Building Bazley's bound for ¹Σ⁺, ³Σ⁺ and ³Π in BeLi⁵⁺ at R = 0.8 bohr

Two electrons move in the continuum around fixed nuclei: Be and Li are a distance R apart, where R = 0.8. In atomic units Ĥ = h₁ + h₂ + 1/r₁₂, with h = −∇²/2 − 4/r_Be − 3/r_Li. Energies omit the nuclear repulsion, 12/0.8 = 15. The point group is C∞v, of whose rotations about the z axis only multiples of 45° are used to sort the states. In each of the sectors ¹Σ⁺ (totally symmetric), ³Σ⁺ and ³Π (transforming like x), the levels are E₀ ≤ E₁ ≤ …, with each multiplet counted once. Which configurations carry the lower bound on E₀?

Bounds are rounded outwards (lower ones down, upper ones up). Gaps and percentages come from the printed numbers.

The states of h below −1.17 are counted by the eigenvalues above 1 of its Birman–Schwinger kernel. Expanding that in 1300 Sturmians, with a bound on the rest, shows that eigenvalue number 31 is at most 0.957, so there are only 30: 10×σ + 6×π + 3×δ + φ. Gaussian orbitals |i⟩ approximate those, and 3×σ + 2×π more, marked °, allow for correlation. Bounds on their residuals prove h ≥ Σ eᵢ|i⟩⟨i| − 1.17(1 − P), where P projects on all 37. These are the main ones used below, with their radius about the centre of charge, their mean inverse distance from each kind of centre (which shows where they sit) and their e:

orbital | √⟨r²⟩ | ⟨1/r_Be⟩ | ⟨1/r_Li⟩ | e
1σ | 0.506 | 3.65 | 1.64 | −12.089
2σ | 0.681 | 1.84 | 2.96 | −8.237
1π | 0.998 | 1.24 | 1.13 | −4.860
3σ | 1.38 | 1.12 | 0.83 | −4.072
4σ | 1.4 | 0.99 | 1.02 | −3.084
5σ | 1.7 | 0.78 | 0.93 | −3.076
2π | 1.6 | 0.81 | 0.82 | −2.804
3π | 2.2 | 0.62 | 0.59 | −2.337
6σ | 2.7 | 0.56 | 0.47 | −2.050
8σ | 3.3 | 0.43 | 0.48 | −1.654
6π | 3.9 | 0.37 | 0.35 | −1.367
10σ | 4.5 | 0.34 | 0.30 | −1.233
11σ° | 1.4 | 2.08 | 2.12 | −0.531
7π° | 1.6 | 1.40 | 1.54 | −0.347
12σ° | 1.5 | 1.93 | 2.59 | −0.325
8π° | 1.8 | 1.64 | 1.17 | −0.080
13σ° | 1.7 | 2.95 | 1.39 | 0.393

Without repulsion a configuration has its bare energy, the sum of its e. A state with an electron outside P is only known to lie above −12.089 − 1.17 = −13.259, a ceiling on every bound from these orbitals. Bazley's projection restores part of the repulsion: by Cauchy–Schwarz, 1/r₁₂ is at least the operator that is (Q r₁₂ Q)⁻¹ on a set Q of configurations and 0 elsewhere, so that replacement lowers every level. A bound is set either by an eigenvalue of the matrix inside Q or by something left outside. Q starts from the lowest configuration. Each later step adds the lowest one outside if that holds the bound down, and otherwise the one that gains most at that step. The first few give a certificate: with their bare energies D on a diagonal and a rounded matrix M ≥ Q r₁₂ Q, completing squares in D + M⁻¹ − x leaves as many negative ones as there are eigenvalues below x. That is done with the exact M⁻¹ and shown rounded, without terms under 0.0005, and rounding M and x can leave it a little below the table's row for the same configurations. The conclusions use each table's last row, and not these short certificates.

¹Σ⁺ has 13·14/2 (σ⊗σ) + 8·9/2 (π⊗π) + 3·4/2 (δ⊗δ) + 1·2/2 (φ⊗φ) = 134 configurations. From above, 256 correlated Gaussians give −22.0418, which leaves 2.1362 to recover from bare (1σ)².

added to Q | its bare energy | bound set by | E₀ ≥ | recovered
(1σ)² | −12.089 − 12.089 = −24.178 | Q's matrix | −22.492 | 78.9%
(2σ)² | −8.237 − 8.237 = −16.474 | Q's matrix | −22.450 | 80.9%
1σ 3σ | −12.089 − 4.072 = −16.161 | Q's matrix | −22.410 | 82.8%
1σ 2σ | −12.089 − 8.237 = −20.326 | Q's matrix | −22.380 | 84.2%
1σ 13σ° | −12.089 + 0.393 = −11.696 | Q's matrix | −22.352 | 85.5%
1σ 6σ | −12.089 − 2.050 = −14.139 | Q's matrix | −22.333 | 86.4%
1σ 10σ | −12.089 − 1.233 = −13.322 | Q's matrix | −22.312 | 87.4%
all 134 |  | Q's matrix | −22.189 | 93.1%

For the first three, with x = −22.414:

rows of M | rows of M⁻¹, to four decimals | diagonal of D + M⁻¹ − x
0.594  −0.117  −0.145 | 1.7791  0.2533  0.1874 | 0.0151
−0.117  0.784  0.051 | 0.2533  1.3148  −0.0232 | 7.2548
−0.145  0.051  1.308 | 0.1874  −0.0232  0.7862 | 7.0392

The quadratic form is about 7.255(v₂ + 0.035v₁ − 0.003v₃)² + 7.039(v₃ + 0.027v₁)² + 0.0013v₁². Outside Q nothing is below 1σ 2σ at −20.326, so E₀ ≥ −22.414, against the table's −22.410.

³Σ⁺ has 13·12/2 (σ⊗σ) + 8·7/2 (π⊗π) + 3·2/2 (δ⊗δ) = 109 configurations. From above, 256 correlated Gaussians give −19.1513, which leaves 1.1747 to recover from bare 1σ 2σ.

added to Q | its bare energy | bound set by | E₀ ≥ | recovered
1σ 2σ | −12.089 − 8.237 = −20.326 | Q's matrix | −19.278 | 89.2%
2σ 3σ | −8.237 − 4.072 = −12.309 | Q's matrix | −19.264 | 90.4%
1σ 5σ | −12.089 − 3.076 = −15.165 | Q's matrix | −19.255 | 91.2%
1σ 12σ° | −12.089 − 0.325 = −12.414 | Q's matrix | −19.243 | 92.2%
2σ 11σ° | −8.237 − 0.531 = −8.768 | Q's matrix | −19.233 | 93.0%
1σ 8σ | −12.089 − 1.654 = −13.743 | Q's matrix | −19.225 | 93.7%
2σ 4σ | −8.237 − 3.084 = −11.321 | Q's matrix | −19.217 | 94.4%
all 109 |  | Q's matrix | −19.174 | 98.1%

For the first three, with x = −19.257:

rows of M | rows of M⁻¹, to four decimals | diagonal of D + M⁻¹ − x
0.955  −0.141  −0.141 | 1.0725  0.0925  0.0795 | 0.0035
−0.141  1.521  0.132 | 0.0925  0.6698  −0.0431 | 7.6178
−0.141  0.132  1.748 | 0.0795  −0.0431  0.5818 | 4.6738

The quadratic form is about 7.618(v₂ + 0.012v₁ − 0.006v₃)² + 4.674(v₃ + 0.017v₁)² + 0.0010v₁². Outside Q nothing is below 1σ 3σ at −16.161, so E₀ ≥ −19.257, against the table's −19.255.

³Π has 13·8 (σ⊗π) + 8·3 (π⊗δ) + 3·1 (δ⊗φ) = 131 configurations. From above, 256 correlated Gaussians give −15.8941, which leaves 1.0549 to recover from bare 1σ 1π.

added to Q | its bare energy | bound set by | E₀ ≥ | recovered
1σ 1π | −12.089 − 4.860 = −16.949 | Q's matrix | −16.021 | 88.0%
1σ 3π | −12.089 − 2.337 = −14.426 | Q's matrix | −15.999 | 90.1%
1σ 8π° | −12.089 − 0.080 = −12.169 | Q's matrix | −15.988 | 91.1%
1σ 6π | −12.089 − 1.367 = −13.456 | Q's matrix | −15.974 | 92.4%
1π 3σ | −4.860 − 4.072 = −8.932 | Q's matrix | −15.964 | 93.4%
2σ 2π | −8.237 − 2.804 = −11.041 | Q's matrix | −15.959 | 93.8%
2σ 7π° | −8.237 − 0.347 = −8.584 | Q's matrix | −15.956 | 94.1%
all 131 |  | Q's matrix | −15.920 | 97.5%

For the first three, with x = −15.989:

rows of M | rows of M⁻¹, to four decimals | diagonal of D + M⁻¹ − x
1.078  −0.261  −0.115 | 0.9719  0.1341  0.1110 | 0.0119
−0.261  2.145  −0.306 | 0.1341  0.5000  0.1223 | 2.0630
−0.115  −0.306  1.377 | 0.1110  0.1223  0.7627 | 4.5827

The quadratic form is about 4.583(v₃ + 0.024v₁ + 0.027v₂)² + 2.060(v₂ + 0.064v₁)² + 0.0009v₁². Outside Q nothing is below 1σ 2π at −14.893, so E₀ ≥ −15.989, against the table's −15.988.

Taking out of the full Q every configuration with an orbital of one symmetry lowers the bounds by:

orbitals | ¹Σ⁺ | ³Σ⁺ | ³Π
σ | 1.989 (to bare (1σ)²) | 1.152 (to bare 1σ 2σ) | 1.029 (to bare 1σ 1π)
π | 0.049 | 0.008 | 1.029 (to bare 1σ 1π)
δ | under 0.001 | under 0.001 | 0.005
φ | under 0.001 | unused | under 0.001

The full bounds took 17 s. In the vector that attains each (uncertified), the slack comes from the projected repulsion and from replacing h by e. Those two parts reach from the unrounded bound up to that vector's own true energy, and so need not add up to the gap to the Gaussians' upper bound. That gap is also given relative to the ionization energy (the ion's ground energy, from a separate trial function, less this level's upper bound: −12.086 + 22.041 = 9.955 for ¹Σ⁺, −12.086 + 19.151 = 7.065 for ³Σ⁺, −12.086 + 15.894 = 3.808 for ³Π).

sector | leading weights | true − projected repulsion | ⟨h₁ + h₂⟩ − bare | gap
¹Σ⁺ | (1σ)² 0.983, 1σ 2σ 0.010, 1σ 3σ 0.0021 | 2.0434 − 1.8924 = 0.1510 | 0.0110 | 0.1472 (1.5%)
³Σ⁺ | 1σ 2σ 0.997, 1σ 5σ 0.00066 | 1.1515 − 1.1355 = 0.0160 | 0.0079 | 0.0227 (0.32%)
³Π | 1σ 1π 0.988, 1σ 3π 0.0070, 1σ 2π 0.0013 | 1.0156 − 0.9935 = 0.0221 | 0.0082 | 0.0259 (0.68%)